A moment bootstrap for the t–J model on a chain with triangles and four sites per cell at n = 3/4

Spin-½ electrons move on an infinite one-dimensional lattice with sites A, B, C and D in each cell, and the operators c are projected so that no site is doubly occupied. Each cell's bonds, with the far end's cell offset in brackets, are of four types:
  α: A–B, B–C
  β: A–C
  γ: A–D, C–D
  δ: D–D(1)
Coordination numbers are 3 for A and C, 2 for B, and 4 for D.

  H = Σ_bonds [−t T_ij + J(S_i·S_j − (1/4) n_i n_j)],

with T_ij = Σ_σ (c†_iσ c_jσ + h.c.), n_i = n_i↑ + n_i↓ and S_i the spin at i. Here t = −1 and J = 2. There are n = 3/4 electrons per site, or 3 per cell, and e is the ground-state energy per site. Which families of operators raise the lower bound on e most?

Bounds on e are rounded outwards (lower ones down, upper ones up). Gaps and percentages come from the rounded bounds.

For any operators O_a, the matrix ⟨O_a† O_b⟩ is positive semidefinite. The expectation values (moments) of a ground state averaged over the symmetries of H obey this. So the least energy of all symmetric moments that do, and that have the given density, is a lower bound, which a sum of squares certifies. Sites are named by position, so B1 is site B of cell 1. The equations of motion
  [c↑(A0), H] = [c↑(B0) + c↑(C0) + c↑(D0)] − 0.5 [n(B0) + n(C0) + n(D0)] c↑(A0) + ([S(B0) + S(C0) + S(D0)]·σ c(A0))↑ − 0.5 n(A0) [c↑(B0) + c↑(C0) + c↑(D0)] + (S(A0)·σ [c(B0) + c(C0) + c(D0)])↑,
  [c↑(B0), H] = [c↑(A0) + c↑(C0)] − 0.5 [n(A0) + n(C0)] c↑(B0) + ([S(A0) + S(C0)]·σ c(B0))↑ − 0.5 n(B0) [c↑(A0) + c↑(C0)] + (S(B0)·σ [c(A0) + c(C0)])↑,
  [c↑(D1), H] = [c↑(D0) + c↑(A1) + c↑(C1) + c↑(D2)] − 0.5 [n(D0) + n(A1) + n(C1) + n(D2)] c↑(D1) + ([S(D0) + S(A1) + S(C1) + S(D2)]·σ c(D1))↑ − 0.5 n(D1) [c↑(D0) + c↑(A1) + c↑(C1) + c↑(D2)] + (S(D1)·σ [c(D0) + c(A1) + c(C1) + c(D2)])↑
suggest which O to try, with σ the Pauli matrices.

Positive density matrices on single bonds, kept throughout, give e ≥ −2.3091. At that optimum the amplitudes g = ⟨c†_i↑ c_j↑⟩ around site D have Σg² = 2 × 0.062² + 2 × 0.013² ≈ 0.008, within Pauli's limit ⟨n↑⟩(1 − ⟨n↑⟩) = 0.462 × 0.538 ≈ 0.249. Operators are taken from windows: those of radius 0 to 5, counted in bonds, around the site B0 hold 1, 3, 4, 6, 12 and 20 sites. Taking as O every c_i and c†_i in the largest window gains nothing at this precision. That optimum has Σg² = 2 × 0.062² + 2 × 0.012² ≈ 0.008. The site is empty, spin up or spin down with probabilities 0.076, 0.462 and 0.462, and Cauchy–Schwarz limits Σg² to 0.076 × 0.462 ≈ 0.035.

Upper bounds come from trial states. Uncorrelated sites, filled at random, have energy −27/64. A Fermi sea with one fixed spin direction on each site (hardly any net spin) gives e ≤ −1.1035. Matrix-product states of bond dimension 16, 40 and 100 give e ≤ −1.3797, −1.3845 and −1.3847. A gap is the distance from a lower bound to −1.3847, relative to the energy −27/64 + 1.3847 ≈ 0.9628 gained over the uncorrelated sites.

Each round now tries every remaining family and keeps the best. One-site operators fill the window of radius 4, and the others that of radius 3, which has 7 bonds. Here a pair i, j is a bond; a triple i, j, k is any three connected sites; l is two bonds from i; ñ_i = n_i − 2/3. Adjoints and all spin components are included. The 5-site ρ is the density matrix of the sites A0 B0 C0 D0 D1. A ground state also has ⟨[H, O]⟩ = 0, which is tried for number-conserving O of low degree whose equation needs no new moments. Each entry is the rise of the rounded lower bound, in percent of the distance 0.9244 from −2.3091 to the upper bound, and 0 stands for anything under 0.05.
family | new moments at first | round 1 | round 2 | round 3 | round 4 | round 5 | round 6
{n_i, S_i, c†_i c_j} | 87 | 48.4 | 0.7 | 0.2 | 0 | 0 | 0
c_i c_j | 19 | 0 | 0.1 | 0 | 0 | 0 | 0
ñ_i c_j | 80 | 0 | 0.7 | 0.9 | 0.5 | 0.5 | kept
S_i c_j | 97 | 83.9 | 7.6 | kept | kept | kept | kept
S_i S_j | 17 | 32.0 | 2.7 | 0 | 0 | 0 | 0
ñ_i ñ_j | 11 | 0 | 0 | 0 | 0 | 0 | 0
c†_i c_j c_k | 362 | 0 | 1.0 | 1.9 | kept | kept | kept
ñ_i c_l | 73 | 0 | 0.3 | 0.3 | 0.1 | 0.1 | 0.1
5-site ρ | 323 | 84.4 | kept | kept | kept | kept | kept
⟨[H, O]⟩ = 0 | 0 | no equations | 0.6 | 0.8 | 0.5 | kept | kept
Once 5-site ρ is in, the gain from c†_i c_j c_k grows from 0% to 1.0%. Most of what S_i c_j offered in round 1 is also supplied by 5-site ρ. Most of what {n_i, S_i, c†_i c_j} offered in round 1 is also supplied by 5-site ρ.

In the ladder each row adds to those above it. The last columns are some uncertified means at one optimum. Sums and limits use their unrounded values.
added | moments | largest matrix | seconds for this solve alone | lower bound | gap | T_ij on α | T_ij on β | S_i·S_j on β | S_i·S_j on γ | S_i·S_j on δ | Σg² | its Cauchy–Schwarz limit
bonds only | 15 | 2 | <0.1 | −2.3091 | 96% | −0.647 | −0.127 | −0.552 | −0.543 | −0.673 | 0.008 | 0.035
c_i | 43 | 20 | <0.1 | −2.3091 | 96% | −0.647 | −0.149 | −0.544 | −0.543 | −0.675 | 0.008 | 0.035
5-site ρ | 366 | 30 | 0.4 | −1.5291 | 15% | −0.066 | −0.743 | 0.023 | −0.121 | −0.543 | 0.016 | 0.056
S_i c_j | 416 | 34 | 0.5 | −1.4584 | 7.7% | −0.262 | −0.193 | −0.060 | −0.192 | −0.259 | 0.026 | 0.079
c†_i c_j c_k | 671 | 88 | 2 | −1.4404 | 5.8% | −0.206 | −0.401 | −0.046 | −0.164 | −0.286 | 0.020 | 0.072
⟨[H, O]⟩ = 0 | 671 | 88 | 2 | −1.4355 | 5.3% | −0.208 | −0.357 | −0.060 | −0.149 | −0.278 | 0.023 | 0.078
ñ_i c_j | 725 | 102 | 2 | −1.4306 | 4.8% | −0.203 | −0.365 | −0.057 | −0.149 | −0.282 | 0.021 | 0.077
ñ_i c_l | 797 | 114 | 3 | −1.4297 | 4.7% | −0.201 | −0.375 | −0.057 | −0.147 | −0.285 | 0.020 | 0.076
all the others at once | 852 | 114 | 2 | −1.4297 | 4.7% | −0.201 | −0.375 | −0.057 | −0.147 | −0.285 | 0.020 | 0.076
A spin with four neighbours has Σ_j S_i·S_j ≥ −1.5. In the row '5-site ρ', site D holds a spin with probability 0.873, which allows −1.310, yet the sum is −1.329. The later rows respect this to 0.01 at that site.

From the bound −1.4297 after round 6, leaving out S_i c_j costs 0.0793; 5-site ρ costs 0.0271; c_i costs 0.0212; c†_i c_j c_k costs 0.0123; ⟨[H, O]⟩ = 0 costs 0.0059; ñ_i c_j costs 0.0050; ñ_i c_l costs 0.0009.

The gap 0.0450 of the best bound splits among the terms of H by the difference of their uncertified means:
term | coefficient per site | mean in the bound | in the best trial state | part of the gap
T_ij on α bonds | 0.5 | −0.20105 | −0.32734 | −0.0631
S_i·S_j on α bonds | 1 | −0.30996 | −0.27414 | 0.0358
n_i n_j on α bonds | −0.25 | 0.51261 | 0.49063 | 0.0055
T_ij on β bonds | 0.25 | −0.37526 | 0.04014 | 0.1039
S_i·S_j on β bonds | 0.5 | −0.05730 | −0.11111 | −0.0269
n_i n_j on β bonds | −0.125 | 0.39751 | 0.60264 | −0.0256
T_ij on γ bonds | 0.5 | −0.29717 | −0.30698 | −0.0049
S_i·S_j on γ bonds | 1 | −0.14706 | −0.17550 | −0.0284
n_i n_j on γ bonds | −0.25 | 0.52452 | 0.57771 | −0.0133
T_ij on δ bonds | 0.25 | −0.27443 | −0.30364 | −0.0073
S_i·S_j on δ bonds | 0.5 | −0.28508 | −0.16959 | 0.0577
n_i n_j on δ bonds | −0.125 | 0.64731 | 0.55419 | 0.0116

Result: −1.4297 ≤ e ≤ −1.3847, a gap of 4.7%. The best mean-field energy found, −1.1035, is too high by 0.2812 to 0.3262.